The mixture A₃B in a three-dimensional trap, with Gaussian forces

Three bosons A of mass 4 and one particle B of mass 3 move in ℝ³, each with p²/2m + ½mx² (ħ = ω = 1). A pair at distance r has V = 0.5 exp(−r²/4) for AA and V = −1.5 exp(−r²/4) for AB. E is the ground-state energy.

Bounds, including those on the pairs' levels, are rounded outwards (lower ones down, upper ones up). The gap and percentages come from the printed numbers.

The total mass is 12 + 3 = 15. Post's identity makes H − 3/2 a sum of pair terms ½wp² + ½kr² + V, with k = mm′/15 and w = (m + m′)²/(15mm′). Bazley's projection certifies their levels.
pair | number | k | w | √(wk) | first order | level ≥
AA | 3 | 16/15 | 4/15 | 0.5333 | 0.8000 + 0.4190 | 1.2157
AB | 3 | 4/5 | 49/180 | 0.46667 | 0.7000 − 1.2230 | −0.5549
So E ≥ 1.5 + 3 × 1.2157 − 3 × 0.5549 = 3.4824.

The internal kinetic energy of A₃ can be reshared, since any normalized mix of pᵢ − P/N, pⱼ − P′/N′ and two species' relative momentum is conjugate to r, with P and P′ their total momenta. A share s from N bosons of total mass M gives like pairs w = 4s/M, and n unlike pairs √w = Σ√(s(N − 1)²/Mn) + √((M + M′)²/15MM′n). A gives 0.66 (was 4/5) to AA and 0.34 (was 1/5) to AB (0.21 s to optimize).
pair | w, rounded down | √(wk) | first order | level ≥
AA | 0.66 × 1/3 ≥ 0.22000 | 0.4844 | 0.7266 + 0.4255 | 1.1489
AB | [√(0.34 × 1/9) + √(5/36)]² ≥ 0.32153 | 0.5072 | 0.7608 − 1.2030 | −0.4754
Now E ≥ 1.5 + 3 × 1.1489 − 3 × 0.4754 = 3.5205.

From above take exp(−½Σar²), with a = 0.986 for AA and 1.04 for AB. A pair has ⟨r²⟩ = (3/2)R and ⟨exp(−r²/4)⟩ = (1 + R/4)^(−3/2), where R is its resistance in a network of conductances a. Modes within A have stiffness 3 × 0.986 + 1 × 1.04 = 3.998. Energies are rounded up.
pair | R | (3/4)a(1/m + 1/m′) | (3/4)kR | ⟨V⟩ | all such pairs
AA | 2/3.998 ≈ 0.5002501 | 0.36975 | 0.40021 | 0.41900 | 3.56688
AB | (2/3)/3.998 + 1/3.120 ≈ 0.48726 | 0.45500 | 0.29236 | −1.26243 | −1.54521
With the centre of mass, E ≤ 3.5217.

So 3.5205 ≤ E ≤ 3.5217. The gap 0.0012 is 0.024% of the trial state's Σ|⟨V⟩| = 5.04, and resharing closed 97% of Post's. Gaussians of the unrounded widths overshoot the reshared levels by totals of 0.0004 for AA and 0.0007 for AB, leaving 0.0001 for the trial state's extra kinetic energy and rounding. Attraction wins, as E is below the free 6. Without the trap this state has internal energy −0.056 or less, so some of the atoms bind by themselves.

Changing only AB gives:
V for AB | A's share to AB | Post | reshared | upper
1.5 exp(−r²/4) | 0.11 | 10.761 | 10.779 | 10.786
−0.75 exp(−r²/4) | 0.29 | 5.386 | 5.401 | 5.403
−3 exp(−r²/4) | 0.43 | −0.414 | −0.314 | −0.312